# Ruling out fractional charges with products of consecutive integers: H₇⁻ on a square lattice with spacing 0.80 Å

H₇⁻, on the sites (0,0), (0,1), (1,0), (1,1), (1,2), (1,3), (2,2) of a square lattice with spacing 0.80 Å. We keep all 8 electrons, in 7 atom-centred combinations of RHF/cc-pVDZ orbitals. They are 1 = s(H1), 2 = s(H2), 3 = s(H3), 4 = s(H4), 5 = s(H5), 6 = s(H6), 7 = s(H7). Only h_pp and the Coulomb integrals (pp|qq) are kept, with the mean field of the other repulsion integrals included in h.

H = Σ h_pq E_pq + ½ Σ (pq|rs) (E_pq E_rs − δ_qr E_ps), where E_pq = a†_p↑ a_q↑ + a†_p↓ a_q↓. It is defined by these rounded integrals, in units of 5 millihartree, with h_pq = h_qp and (pq|rs) = (qp|rs) = (rs|pq). Any others are zero.
h11 = −486, h22 = −551, h33 = −493, h44 = −624, h55 = −607, h66 = −443, h77 = −503
(11|11) = 157, (11|22) = 92, (11|33) = 91, (11|44) = 77, (11|55) = 54, (11|66) = 39, (11|77) = 43, (22|22) = 155, (22|33) = 71, (22|44) = 99, (22|55) = 86, (22|66) = 53, (22|77) = 55, (33|33) = 151, (33|44) = 98, (33|55) = 59, (33|66) = 39, (33|77) = 55, (44|44) = 186, (44|55) = 110, (44|66) = 59, (44|77) = 81, (55|55) = 201, (55|66) = 94, (55|77) = 98, (66|66) = 130, (66|77) = 72, (77|77) = 145

Proved bounds with decimals are rounded down, and the gaps between bounds come from the printed numbers. Means, estimates and other approximate numbers below are rounded one at a time, so a list of them can miss its exact total in the last digit, and one that shows as zero may just be small. The bounds and gains that are used to compare choices come from unrounded coefficients, so a proof with rounded ones can differ from them. Choices that are combined are tuned again together, so their gains do not simply add.

With no hopping, H depends only on the occupations n_p, which are 0, 1 or 2 and add up to 8:
H = Σ h_pp n_p + ½ Σ (pp|pp) n_p (n_p − 1) + Σ_{p<q} (pp|qq) n_p n_q.
Its lowest value E belongs to the best way of assigning whole electrons to the atoms' orbitals. Finding that is hard in general, and a lower bound that is to stay tight as a real molecule's bonds are pulled apart has to solve a problem of this type. The aim is to prove which assignment is best without listing them all.

## Letting the occupations be any real numbers

Eliminate n7 with the total, and complete the square in each of the others. The weights are all positive, and the constant that is left gives E ≥ −2164.81. All the squares vanish when every orbital has the same potential, as in electronegativity equalization, which happens at
n ≈ (1.15, 1.23, 1.09, 0.94, 0.81, 1.41, 1.38).

## A good assignment

Rounding these so as to keep their total gives the occupations 1111121, with the energy −2139. Now try moving one electron at a time.
From 1111121, the best moves change the energy by 24 for 6 → 1, 17 for 6 → 2, 28 for 6 → 3 and 3 for 6 → 7. None of them lowers it, so E ≤ −2139.

## Using that they are integers

Any sum q of occupations, with signs, is an integer, so (q − k)(q − k − 1) ≥ 0 for every integer k. Products of any two of the n_p and 2 − n_p are nonnegative too. We may subtract positive multiples of these from H, so long as its quadratic part stays positive, and complete the squares again. A product can help only if it is negative where the bound is now reached. And if the proof is to be exact, the product must be zero for the best assignment.

So in each round we use the unrounded occupations to evaluate (q − k)(q − k − 1) for every short sum q, with the k that makes it lowest, and every product of two of the n_p and 2 − n_p. Each table below has up to ten of the negative ones, picked to favour those that are short, strongly negative, and zero for our assignment. Rounding their tuned multiples can make the quadratic part negative, so we try five choices of safety margin and number of decimals, and keep the first whose bound rounds up to the highest integer.

## Round 1

With sums of up to four occupations, there are 560 products to choose from.

| product | its value there | gain, if it alone is added (computed) |
| --- | --- | --- |
| (n1 − 1)(n1 − 2) | −0.13 | 0.9 |
| (n2 − 1)(n2 − 2) | −0.18 | 2.1 |
| (n6 − 1)(n6 − 2) | −0.24 | 7.2 |
| (n7 − 1)(n7 − 2) | −0.24 | 6.3 |
| n5 (n5 − 1) | −0.15 | 1.7 |
| (n1 + n6 − 2)(n1 + n6 − 3) | −0.25 | 4.8 |
| (n1 + n7 − 2)(n1 + n7 − 3) | −0.25 | 5.0 |
| (n2 + n7 − 2)(n2 + n7 − 3) | −0.24 | 3.2 |
| (n3 + n6 − 2)(n3 + n6 − 3) | −0.25 | 5.6 |
| (n3 + n7 − 2)(n3 + n7 − 3) | −0.25 | 5.5 |

Each of these is zero for 1111121.

Tuning all the multiples together, and leaving out those that add little, subtract
23(n1 − 1)(n1 − 2) + 25(n2 − 1)(n2 − 2) + 33(n6 − 1)(n6 − 2) + 23(n7 − 1)(n7 − 2) + 10 n5 (n5 − 1) + 5(n3 + n7 − 2)(n3 + n7 − 3)
Completing the squares exactly then gives E ≥ −2144.39.

## Round 2

With the best multiples the quadratic part becomes flat in some directions, so the bound is now reached on a whole line or plane, and what matters is a product's mean over a distribution there. The distribution that the products so far can't rule out has means and variances of about
(1.02, 1.06, 1.25, 1.00, 1.00, 1.45, 1.22) and (0.02, 0.05, 0.01, 0.02, 0.00, 0.25, 0.17).

| product | its mean there | gain, if it alone is added (computed) |
| --- | --- | --- |
| (n3 − 1)(n3 − 2) | −0.18 | 2.5 |
| (n1 + n3 − 2)(n1 + n3 − 3) | −0.19 | 2.9 |
| (n2 + n6 − 2)(n2 + n6 − 3) | −0.18 | 0.4 |
| (n3 + n4 − 2)(n3 + n4 − 3) | −0.19 | 1.8 |
| (n3 + n5 − 2)(n3 + n5 − 3) | −0.17 | 1.0 |
| (n3 − n5)(n3 − n5 − 1) | −0.19 | 1.9 |
| (n6 + n7 − 2)(n6 + n7 − 3) | −0.21 | 2.8 |
| (n2 + n5 + n6 − 3)(n2 + n5 + n6 − 4) | −0.20 | 0.7 |
| (n2 + n6 − n4 − 1)(n2 + n6 − n4 − 2) | −0.23 | 0.6 |
| (n5 + n6 + n7 − 3)(n5 + n6 + n7 − 4) | −0.22 | 4.5 |

Each of these is zero for 1111121.

Tuning all the multiples together, and leaving out those that add little, subtract in all
7(n1 − 1)(n1 − 2) + 16(n2 − 1)(n2 − 2) + 31(n6 − 1)(n6 − 2) + 31(n7 − 1)(n7 − 2) + 12 n5 (n5 − 1) + 17(n1 + n3 − 2)(n1 + n3 − 3) + 25(n5 + n6 + n7 − 3)(n5 + n6 + n7 − 4)
Completing the squares exactly then gives E ≥ −2139.09.

## Result

Every assignment has an integer energy, so the bound can be rounded up. That proves that E = −2139 exactly for this Hamiltonian, and that no assignment is better than 1111121. Letting the occupations be any real numbers made the first bound too low by about 129 millihartree.

# The same method for 8 electrons in 6 orbitals of the molecule C=C(S)CF with its C4–F bond stretched to 1.80 Å

The molecule C₃H₅FS (SMILES C=C(S)CF, with its heavy atoms numbered from the left), with its C4–F bond stretched from 1.37 to 1.80 Å. Its heavy atoms lie in the xy plane. Bond lengths in Å: C4–H9 1.10. We keep 8 electrons in 6 atom-centred combinations of RHF/6-31G* orbitals, and freeze the other 40. They are 1 = sp(C4→H9), 2 = s(H9), 3 = pz(F), 4 = p(F), 5 = sp(C4→F), 6 = sp(F→C4). Only h_pp and the Coulomb integrals (pp|qq) are kept, with the mean field of the other repulsion integrals included in h.

H = Σ h_pq E_pq + ½ Σ (pq|rs) (E_pq E_rs − δ_qr E_ps), where E_pq = a†_p↑ a_q↑ + a†_p↓ a_q↓. It is defined by these rounded integrals, in units of 5 millihartree, with h_pq = h_qp and (pq|rs) = (qp|rs) = (rs|pq). Any others are zero.
h11 = −590, h22 = −459, h33 = −991, h44 = −987, h55 = −633, h66 = −1046
(11|11) = 163, (11|22) = 100, (11|33) = 55, (11|44) = 55, (11|55) = 123, (11|66) = 62, (22|22) = 163, (22|33) = 43, (22|44) = 43, (22|55) = 74, (22|66) = 46, (33|33) = 179, (33|44) = 160, (33|55) = 68, (33|66) = 165, (44|44) = 177, (44|55) = 68, (44|66) = 164, (55|55) = 136, (55|66) = 80, (66|66) = 196

With no hopping, H depends only on the occupations n_p, which are 0, 1 or 2 and add up to 8:
H = Σ h_pp n_p + ½ Σ (pp|pp) n_p (n_p − 1) + Σ_{p<q} (pp|qq) n_p n_q.
Its lowest value E belongs to the best way of assigning whole electrons to the atoms' orbitals.

## Letting the occupations be any real numbers

Eliminate n6 with the total, and complete the square in each of the others. The weights are all positive, and the constant that is left gives E ≥ −3913.79. All the squares vanish when every orbital has the same potential, as in electronegativity equalization, which happens at
n ≈ (1.06, 0.72, 1.73, 1.75, 0.73, 2.01).

## A good assignment

Rounding these so as to keep their total gives the occupations 102212, with the energy −3864. Now try moving one electron at a time.
From 102212, the best moves change the energy by −25 for 3 → 2, −25 for 4 → 2, −17 for 5 → 2 and −17 for 6 → 2. Take 3 → 2.
From 111212, the best moves change the energy by 19 for 1 → 5, 0 for 4 → 3, 8 for 5 → 3 and 8 for 6 → 3. None of them lowers it, so E ≤ −3889.

## Round 1

With sums of up to four occupations, there are 302 products to choose from.

| product | its value there | gain, if it alone is added (computed) |
| --- | --- | --- |
| (n3 − 1)(n3 − 2) | −0.20 | 1.1 |
| (n4 − 1)(n4 − 2) | −0.19 | 0.9 |
| n2 (n2 − 1) | −0.20 | 4.4 |
| n5 (n5 − 1) | −0.20 | 1.4 |
| (n2 + n3 − 2)(n2 + n3 − 3) | −0.25 | 2.4 |
| (n2 + n4 − 2)(n2 + n4 − 3) | −0.25 | 2.7 |
| (n2 + n5 − 1)(n2 + n5 − 2) | −0.25 | 3.0 |
| (n3 + n4 − 3)(n3 + n4 − 4) | −0.25 | 3.7 |
| (n3 + n5 − 2)(n3 + n5 − 3) | −0.25 | 1.7 |
| (n4 + n5 − 2)(n4 + n5 − 3) | −0.25 | 1.9 |

Each of these is zero for 111212.

Tuning all the multiples together, and leaving out those that add little, subtract
21.4 n2 (n2 − 1) + 11.7 n5 (n5 − 1) + 8.6(n2 + n3 − 2)(n2 + n3 − 3) + 8.2(n2 + n4 − 2)(n2 + n4 − 3) + 11.6(n3 + n4 − 3)(n3 + n4 − 4)
Completing the squares exactly then gives E ≥ −3901.81.

## Round 2

With the best multiples the quadratic part becomes flat in some directions, so the bound is now reached on a whole line or plane, and what matters is a product's mean over a distribution there. The distribution that the products so far can't rule out has means and variances of about
(0.60, 0.99, 1.88, 1.97, 1.00, 1.55) and (0.01, 0.01, 0.07, 0.01, 0.00, 0.10).

| product | its mean there | gain, if it alone is added (computed) |
| --- | --- | --- |
| (n6 − 1)(n6 − 2) | −0.14 | 0.0 |
| n1 (n1 − 1) | −0.23 | 1.2 |
| (n1 + n2 − 1)(n1 + n2 − 2) | −0.24 | 2.2 |
| (n1 + n3 − 2)(n1 + n3 − 3) | −0.22 | 0.2 |
| (n1 + n4 − 2)(n1 + n4 − 3) | −0.24 | 0.3 |
| (n1 + n5 − 1)(n1 + n5 − 2) | −0.23 | 2.1 |
| (n1 − n2 + 1)(n1 − n2) | −0.22 | 0.3 |
| (n1 − n5 + 1)(n1 − n5) | −0.24 | 0.4 |
| (n3 + n6 − 3)(n3 + n6 − 4) | −0.24 | 0.3 |
| (n4 + n6 − 3)(n4 + n6 − 4) | −0.20 | 0.1 |

Each of these is zero for 111212.

Tuning all the multiples together, and leaving out those that add little, subtract in all
31 n2 (n2 − 1) + 9 n5 (n5 − 1) + 9(n3 + n4 − 3)(n3 + n4 − 4) + 7(n1 + n2 − 1)(n1 + n2 − 2) + 3(n1 + n3 − 2)(n1 + n3 − 3) + 3(n1 + n4 − 2)(n1 + n4 − 3) + 20(n1 + n5 − 1)(n1 + n5 − 2) + 6(n3 + n6 − 3)(n3 + n6 − 4) + 5(n4 + n6 − 3)(n4 + n6 − 4)
Completing the squares exactly then gives E ≥ −3896.95.

## Round 3

With the best multiples the quadratic part becomes flat in some directions, so the bound is now reached on a whole line or plane, and what matters is a product's mean over a distribution there. The distribution that the products so far can't rule out has means and variances of about
(1.01, 0.86, 1.41, 1.70, 0.75, 2.27) and (0.07, 0.12, 0.06, 0.14, 0.19, 0.13).

| product | its mean there | gain, if it alone is added (computed) |
| --- | --- | --- |
| (2 − n5)(2 − n6) | −0.44 | 1.5 |
| (n3 − 1)(n3 − 2) | −0.18 | 0.2 |
| n6 (2 − n6) | −0.74 | 1.4 |
| (n1 − n3 + 1)(n1 − n3) | −0.22 | 0.1 |
| (n2 + n4 − 2)(n2 + n4 − 3) | −0.22 | 0.0 |
| (n2 − n6 + 2)(n2 − n6 + 1) | −0.24 | 0.9 |
| (n1 + n2 + n4 − 3)(n1 + n2 + n4 − 4) | −0.23 | 0.0 |
| (n1 + n2 + n5 − 2)(n1 + n2 + n5 − 3) | −0.23 | 7.6 |
| (n3 + n4 + n6 − 5)(n3 + n4 + n6 − 6) | −0.23 | 7.6 |
| (n3 + n5 + n6 − 4)(n3 + n5 + n6 − 5) | −0.23 | 0.0 |

Each of these is zero for 111212.

Tuning all the multiples together, and leaving out those that add little, subtract in all
33 n2 (n2 − 1) + 6(n3 + n4 − 3)(n3 + n4 − 4) + 8(n1 + n2 − 1)(n1 + n2 − 2) + 19(n1 + n5 − 1)(n1 + n5 − 2) + 8(n3 + n6 − 3)(n3 + n6 − 4) + 8(n4 + n6 − 3)(n4 + n6 − 4) + 48(n3 + n4 + n6 − 5)(n3 + n4 + n6 − 6)
Completing the squares exactly then gives E ≥ −3889.56.

## Result

Every assignment has an integer energy, so the bound can be rounded up. That proves that E = −3889 exactly for this Hamiltonian, and that no assignment is better than 111212. Letting the occupations be any real numbers made the first bound too low by about 124 millihartree.

# The same method for 12 electrons in 10 orbitals of formaldonitrone with its H4–C–N–O dihedral at 0°

Formaldonitrone (CH₃NO, SMILES C=[NH+][O-]), with its H4–C–N–O dihedral at 0°. Bond lengths in Å: C–N 1.29; N–O 1.24; C–H5 1.07. We keep 12 electrons in 10 atom-centred combinations of RHF/6-31G* orbitals, and freeze the other 12. They are 1 = sp(N→O), 2 = sp(O→N), 3 = sp(C→N), 4 = sp(N→C), 5 = sp(C→H5), 6 = s(H5), 7 = p(O), 8 = p′(O), 9 = p(C), 10 = p(N). Only h_pp and the Coulomb integrals (pp|qq) are kept, with the mean field of the other repulsion integrals included in h.

H = Σ h_pq E_pq + ½ Σ (pq|rs) (E_pq E_rs − δ_qr E_ps), where E_pq = a†_p↑ a_q↑ + a†_p↓ a_q↓. It is defined by these rounded integrals, in units of 5 millihartree, with h_pq = h_qp and (pq|rs) = (qp|rs) = (rs|pq). Any others are zero.
h1,1 = −1229, h2,2 = −1233, h3,3 = −985, h4,4 = −1204, h5,5 = −895, h6,6 = −646, h7,7 = −1070, h8,8 = −1068, h9,9 = −862, h10,10 = −1111
(1,1|1,1) = 195, (1,1|2,2) = 122, (1,1|3,3) = 84, (1,1|4,4) = 152, (1,1|5,5) = 63, (1,1|6,6) = 45, (1,1|7,7) = 94, (1,1|8,8) = 94, (1,1|9,9) = 66, (1,1|10,10) = 148, (2,2|2,2) = 213, (2,2|3,3) = 57, (2,2|4,4) = 85, (2,2|5,5) = 45, (2,2|6,6) = 34, (2,2|7,7) = 159, (2,2|8,8) = 157, (2,2|9,9) = 48, (2,2|10,10) = 89, (3,3|3,3) = 161, (3,3|4,4) = 117, (3,3|5,5) = 130, (3,3|6,6) = 75, (3,3|7,7) = 51, (3,3|8,8) = 52, (3,3|9,9) = 121, (3,3|10,10) = 89, (4,4|4,4) = 204, (4,4|5,5) = 84, (4,4|6,6) = 55, (4,4|7,7) = 71, (4,4|8,8) = 72, (4,4|9,9) = 85, (4,4|10,10) = 151, (5,5|5,5) = 166, (5,5|6,6) = 102, (5,5|7,7) = 42, (5,5|8,8) = 42, (5,5|9,9) = 121, (5,5|10,10) = 68, (6,6|6,6) = 165, (6,6|7,7) = 32, (6,6|8,8) = 32, (6,6|9,9) = 75, (6,6|10,10) = 48, (7,7|7,7) = 157, (7,7|8,8) = 139, (7,7|9,9) = 45, (7,7|10,10) = 75, (8,8|8,8) = 152, (8,8|9,9) = 45, (8,8|10,10) = 74, (9,9|9,9) = 119, (9,9|10,10) = 71, (10,10|10,10) = 151

With no hopping, H depends only on the occupations n_p, which are 0, 1 or 2 and add up to 12:
H = Σ h_pp n_p + ½ Σ (pp|pp) n_p (n_p − 1) + Σ_{p<q} (pp|qq) n_p n_q.
Its lowest value E belongs to the best way of assigning whole electrons to the atoms' orbitals.

## Letting the occupations be any real numbers

Eliminate n10 with the total, and complete the square in each of the others. The weights are all positive, and the constant that is left gives E ≥ −6915.02. All the squares vanish when every orbital has the same potential, as in electronegativity equalization, which happens at
n ≈ (1.11, 1.45, 0.23, 1.45, 1.19, 0.72, 1.34, 1.70, 1.60, 1.21).

## A good assignment

Rounding these so as to keep their total gives the occupations 1201111221, with the energy −6867. Now try moving one electron at a time.
From 1201111221, the best moves change the energy by −14 for 2 → 1, −15 for 2 → 10, −16 for 8 → 4 and −17 for 8 → 10. Take 8 → 10.
From 1201111122, the best moves change the energy by 8 for 2 → 7, 2 for 2 → 8, 5 for 9 → 3 and 1 for 10 → 4. None of them lowers it, so E ≤ −6884.

## Round 1

With sums of up to four occupations, there are 2450 products to choose from.

| product | its value there | gain, if it alone is added (computed) |
| --- | --- | --- |
| (n10 − 1)(n10 − 2) | −0.16 | 0.5 |
| (n2 − 1)(n2 − 2) | −0.25 | 3.9 |
| (n4 − 1)(n4 − 2) | −0.25 | 4.3 |
| (n5 − 1)(n5 − 2) | −0.15 | 0.7 |
| (n7 − 1)(n7 − 2) | −0.23 | 1.5 |
| (n8 − 1)(n8 − 2) | −0.21 | 1.1 |
| (n9 − 1)(n9 − 2) | −0.24 | 1.5 |
| n3 (n3 − 1) | −0.18 | 0.8 |
| n6 (n6 − 1) | −0.20 | 4.2 |
| (n5 + n7 − 2)(n5 + n7 − 3) | −0.25 | 1.6 |

Each of these is zero for 1201111122.

Tuning all the multiples together, and leaving out those that add little, subtract
16(n2 − 1)(n2 − 2) + 19(n4 − 1)(n4 − 2) + 5(n7 − 1)(n7 − 2) + 7(n9 − 1)(n9 − 2) + 31 n6 (n6 − 1)
Completing the squares exactly then gives E ≥ −6899.95.

## Round 2

With the best multiples the quadratic part becomes flat in some directions, so the bound is now reached on a whole line or plane, and what matters is a product's mean over a distribution there. The distribution that the products so far can't rule out has means and variances of about
(1.16, 1.45, 0.51, 1.08, 1.05, 1.00, 1.18, 1.79, 1.31, 1.46) and (0.02, 0.25, 0.08, 0.07, 0.02, 0.00, 0.15, 0.01, 0.22, 0.02).

| product | its mean there | gain, if it alone is added (computed) |
| --- | --- | --- |
| (n1 − 1)(n1 − 2) | −0.11 | 0.2 |
| (n10 − 1)(n10 − 2) | −0.23 | 0.4 |
| (n8 − 1)(n8 − 2) | −0.15 | 0.3 |
| n3 (n3 − 1) | −0.17 | 0.4 |
| (n2 + n7 − 2)(n2 + n7 − 3) | −0.22 | 0.8 |
| (n3 + n4 − 1)(n3 + n4 − 2) | −0.24 | 1.2 |
| (n4 + n10 − 2)(n4 + n10 − 3) | −0.23 | 1.7 |
| (n5 − n10 + 1)(n5 − n10) | −0.24 | 0.6 |
| (n6 + n10 − 2)(n6 + n10 − 3) | −0.22 | 0.4 |
| (n7 + n9 − 2)(n7 + n9 − 3) | −0.24 | 0.3 |

Each of these is zero for 1201111122.

Tuning all the multiples together, and leaving out those that add little, subtract in all
14.6(n2 − 1)(n2 − 2) + 17.5(n4 − 1)(n4 − 2) + 5.1(n7 − 1)(n7 − 2) + 7.6(n9 − 1)(n9 − 2) + 29.2 n6 (n6 − 1) + 4.3(n8 − 1)(n8 − 2) + 4.3(n3 + n4 − 1)(n3 + n4 − 2) + 9(n4 + n10 − 2)(n4 + n10 − 3)
Completing the squares exactly then gives E ≥ −6896.64.

## Round 3

With the best multiples the quadratic part becomes flat in some directions, so the bound is now reached on a whole line or plane, and what matters is a product's mean over a distribution there. The distribution that the products so far can't rule out has means and variances of about
(0.96, 1.48, 0.44, 1.54, 1.10, 1.00, 1.06, 1.93, 1.19, 1.28) and (0.10, 0.25, 0.13, 0.25, 0.01, 0.00, 0.06, 0.06, 0.16, 0.01).

| product | its mean there | gain, if it alone is added (computed) |
| --- | --- | --- |
| (n10 − 1)(n10 − 2) | −0.19 | 0.4 |
| n3 (n3 − 1) | −0.12 | 0.2 |
| (n1 + n2 − 2)(n1 + n2 − 3) | −0.21 | 1.0 |
| (n1 + n4 − 2)(n1 + n4 − 3) | −0.22 | 0.8 |
| (n1 − n3)(n1 − n3 − 1) | −0.25 | 0.6 |
| (n3 + n9 − 1)(n3 + n9 − 2) | −0.23 | 0.6 |
| (n3 − n7 + 1)(n3 − n7) | −0.22 | 0.4 |
| (n3 − n8 + 2)(n3 − n8 + 1) | −0.24 | 0.5 |
| (n5 + n10 − 2)(n5 + n10 − 3) | −0.19 | 0.3 |
| (n6 + n10 − 2)(n6 + n10 − 3) | −0.18 | 0.4 |

Each of these is zero for 1201111122.

Tuning all the multiples together, and leaving out those that add little, subtract in all
14.6(n2 − 1)(n2 − 2) + 15.8(n4 − 1)(n4 − 2) + 4.5(n7 − 1)(n7 − 2) + 7.4(n9 − 1)(n9 − 2) + 31.9 n6 (n6 − 1) + 5.3(n8 − 1)(n8 − 2) + 4.3(n3 + n4 − 1)(n3 + n4 − 2) + 10.7(n4 + n10 − 2)(n4 + n10 − 3) + 4(n1 + n4 − 2)(n1 + n4 − 3) + 3.2(n3 + n9 − 1)(n3 + n9 − 2)
Completing the squares exactly then gives E ≥ −6895.17.

## Round 4

With the best multiples the quadratic part becomes flat in some directions, so the bound is now reached on a whole line or plane, and what matters is a product's mean over a distribution there. The distribution that the products so far can't rule out has means and variances of about
(0.98, 1.48, 0.38, 1.41, 0.96, 1.00, 1.06, 1.91, 1.48, 1.35) and (0.12, 0.25, 0.07, 0.24, 0.03, 0.00, 0.06, 0.08, 0.25, 0.20).

| product | its mean there | gain, if it alone is added (computed) |
| --- | --- | --- |
| n3 (n3 − 1) | −0.17 | 0.1 |
| (n1 + n2 − 2)(n1 + n2 − 3) | −0.21 | 0.4 |
| (n2 + n7 − 2)(n2 + n7 − 3) | −0.17 | 0.2 |
| (n2 + n8 − 3)(n2 + n8 − 4) | −0.19 | 0.3 |
| (n3 + n6 − 1)(n3 + n6 − 2) | −0.15 | 0.0 |
| (n3 − n5 + 1)(n3 − n5) | −0.20 | 0.2 |
| (n3 − n6 + 1)(n3 − n6) | −0.18 | 0.1 |
| (n3 − n8 + 2)(n3 − n8 + 1) | −0.22 | 0.1 |
| (n1 + n2 + n7 − 3)(n1 + n2 + n7 − 4) | −0.24 | 0.5 |
| (n2 + n7 + n8 − 4)(n2 + n7 + n8 − 5) | −0.25 | 9.9 |

Each of these is zero for 1201111122.

Tuning all the multiples together, and leaving out those that add little, subtract in all
14(n2 − 1)(n2 − 2) + 14(n4 − 1)(n4 − 2) + 4(n7 − 1)(n7 − 2) + 4(n9 − 1)(n9 − 2) + 27 n6 (n6 − 1) + 5(n8 − 1)(n8 − 2) + 5(n3 + n4 − 1)(n3 + n4 − 2) + 10(n4 + n10 − 2)(n4 + n10 − 3) + 4(n1 + n4 − 2)(n1 + n4 − 3) + (n2 + n7 − 2)(n2 + n7 − 3) + 2(n3 − n5 + 1)(n3 − n5) + 2(n1 + n2 + n7 − 3)(n1 + n2 + n7 − 4) + 47(n2 + n7 + n8 − 4)(n2 + n7 + n8 − 5)
Completing the squares exactly then gives E ≥ −6884.91.

## Result

Every assignment has an integer energy, so the bound can be rounded up. That proves that E = −6884 exactly for this Hamiltonian, and that no assignment is better than 1201111122. Letting the occupations be any real numbers made the first bound too low by about 155 millihartree.

# The same method for 12 electrons in 10 orbitals of formaldonitrone with its H4–C–N–O dihedral at 88°

Formaldonitrone (CH₃NO, SMILES C=[NH+][O-]), turned about its C–N bond so that the dihedral H4–C–N–O is 88° (from 0°). Bond lengths in Å: C–N 1.29; N–O 1.24; C–H5 1.07. We keep 12 electrons in 10 atom-centred combinations of RHF/6-31G* orbitals, and freeze the other 12. They are 1 = sp(N→O), 2 = sp(O→N), 3 = sp(C→N), 4 = sp(N→C), 5 = sp(C→H5), 6 = s(H5), 7 = p(N), 8 = p(O), 9 = p′(O), 10 = p(C). Only h_pp and the Coulomb integrals (pp|qq) are kept, with the mean field of the other repulsion integrals included in h.

H = Σ h_pq E_pq + ½ Σ (pq|rs) (E_pq E_rs − δ_qr E_ps), where E_pq = a†_p↑ a_q↑ + a†_p↓ a_q↓. It is defined by these rounded integrals, in units of 5 millihartree, with h_pq = h_qp and (pq|rs) = (qp|rs) = (rs|pq). Any others are zero.
h1,1 = −1225, h2,2 = −1239, h3,3 = −991, h4,4 = −1207, h5,5 = −906, h6,6 = −660, h7,7 = −1105, h8,8 = −1071, h9,9 = −1077, h10,10 = −858
(1,1|1,1) = 193, (1,1|2,2) = 122, (1,1|3,3) = 85, (1,1|4,4) = 153, (1,1|5,5) = 64, (1,1|6,6) = 46, (1,1|7,7) = 147, (1,1|8,8) = 93, (1,1|9,9) = 94, (1,1|10,10) = 66, (2,2|2,2) = 214, (2,2|3,3) = 57, (2,2|4,4) = 85, (2,2|5,5) = 47, (2,2|6,6) = 37, (2,2|7,7) = 90, (2,2|8,8) = 159, (2,2|9,9) = 160, (2,2|10,10) = 49, (3,3|3,3) = 161, (3,3|4,4) = 117, (3,3|5,5) = 130, (3,3|6,6) = 75, (3,3|7,7) = 88, (3,3|8,8) = 51, (3,3|9,9) = 52, (3,3|10,10) = 118, (4,4|4,4) = 204, (4,4|5,5) = 84, (4,4|6,6) = 55, (4,4|7,7) = 149, (4,4|8,8) = 71, (4,4|9,9) = 71, (4,4|10,10) = 84, (5,5|5,5) = 164, (5,5|6,6) = 101, (5,5|7,7) = 68, (5,5|8,8) = 43, (5,5|9,9) = 43, (5,5|10,10) = 117, (6,6|6,6) = 164, (6,6|7,7) = 48, (6,6|8,8) = 35, (6,6|9,9) = 35, (6,6|10,10) = 74, (7,7|7,7) = 150, (7,7|8,8) = 76, (7,7|9,9) = 74, (7,7|10,10) = 69, (8,8|8,8) = 157, (8,8|9,9) = 142, (8,8|10,10) = 45, (9,9|9,9) = 158, (9,9|10,10) = 46, (10,10|10,10) = 114

With no hopping, H depends only on the occupations n_p, which are 0, 1 or 2 and add up to 12:
H = Σ h_pp n_p + ½ Σ (pp|pp) n_p (n_p − 1) + Σ_{p<q} (pp|qq) n_p n_q.
Its lowest value E belongs to the best way of assigning whole electrons to the atoms' orbitals.

## Letting the occupations be any real numbers

Eliminate n10 with the total, and complete the square in each of the others. The weights are all positive, and the constant that is left gives E ≥ −6934.36. All the squares vanish when every orbital has the same potential, as in electronegativity equalization, which happens at
n ≈ (1.04, 1.52, 0.23, 1.57, 1.29, 0.68, 1.13, 1.36, 1.55, 1.63).

## A good assignment

Rounding these so as to keep their total gives the occupations 1102111122, with the energy −6904. Now try moving one electron at a time.
From 1102111122, the best moves change the energy by 5 for 4 → 7, 8 for 8 → 2, −5 for 9 → 2 and 3 for 9 → 8. Take 9 → 2.
From 1202111112, the best moves change the energy by 8 for 2 → 8, 5 for 2 → 9, 7 for 4 → 7 and 13 for 8 → 9. None of them lowers it, so E ≤ −6909.

## Round 1

With sums of up to four occupations, there are 2450 products to choose from.

| product | its value there | gain, if it alone is added (computed) |
| --- | --- | --- |
| (n10 − 1)(n10 − 2) | −0.23 | 1.4 |
| (n2 − 1)(n2 − 2) | −0.25 | 4.6 |
| (n4 − 1)(n4 − 2) | −0.24 | 4.1 |
| (n5 − 1)(n5 − 2) | −0.21 | 1.5 |
| (n8 − 1)(n8 − 2) | −0.23 | 1.6 |
| (n9 − 1)(n9 − 2) | −0.25 | 2.5 |
| n3 (n3 − 1) | −0.18 | 0.8 |
| n6 (n6 − 1) | −0.22 | 5.4 |
| (n3 + n5 − 1)(n3 + n5 − 2) | −0.25 | 2.6 |
| (n7 + n8 − 2)(n7 + n8 − 3) | −0.25 | 1.8 |

Each of these is zero for 1202111112.

Tuning all the multiples together, and leaving out those that add little, subtract
7(n10 − 1)(n10 − 2) + 12(n2 − 1)(n2 − 2) + 17(n4 − 1)(n4 − 2) + 5(n8 − 1)(n8 − 2) + 8(n9 − 1)(n9 − 2) + 35 n6 (n6 − 1)
Completing the squares exactly then gives E ≥ −6917.72.

## Round 2

With the best multiples the quadratic part becomes flat in some directions, so the bound is now reached on a whole line or plane, and what matters is a product's mean over a distribution there. The distribution that the products so far can't rule out has means and variances of about
(0.87, 1.95, 0.00, 1.99, 0.98, 1.00, 0.85, 1.06, 1.37, 1.93) and (0.00, 0.05, 0.02, 0.01, 0.01, 0.00, 0.01, 0.06, 0.23, 0.06).

| product | its mean there | gain, if it alone is added (computed) |
| --- | --- | --- |
| n1 (n1 − 1) | −0.11 | 0.3 |
| n7 (n7 − 1) | −0.12 | 0.2 |
| (n1 + n7 − 1)(n1 + n7 − 2) | −0.18 | 0.3 |
| (n2 + n9 − 3)(n2 + n9 − 4) | −0.15 | 0.2 |
| (n7 + n10 − 2)(n7 + n10 − 3) | −0.14 | 0.3 |
| (n8 + n9 − 2)(n8 + n9 − 3) | −0.19 | 0.3 |
| (n9 + n10 − 3)(n9 + n10 − 4) | −0.16 | 0.1 |
| (n2 + n8 + n9 − 4)(n2 + n8 + n9 − 5) | −0.23 | 8.0 |
| (n4 + n8 + n9 − 4)(n4 + n8 + n9 − 5) | −0.23 | 0.4 |
| (n8 + n9 + n10 − 4)(n8 + n9 + n10 − 5) | −0.23 | 0.4 |

Each of these is zero for 1202111112.

Tuning all the multiples together, and leaving out those that add little, subtract in all
3.7(n10 − 1)(n10 − 2) + 12.7(n2 − 1)(n2 − 2) + 20.8(n4 − 1)(n4 − 2) + 5.7(n8 − 1)(n8 − 2) + 8.2(n9 − 1)(n9 − 2) + 27.1 n6 (n6 − 1) + 41.3(n2 + n8 + n9 − 4)(n2 + n8 + n9 − 5)
Completing the squares exactly then gives E ≥ −6909.40.

## Result

Every assignment has an integer energy, so the bound can be rounded up. That proves that E = −6909 exactly for this Hamiltonian, and that no assignment is better than 1202111112. Letting the occupations be any real numbers made the first bound too low by about 127 millihartree.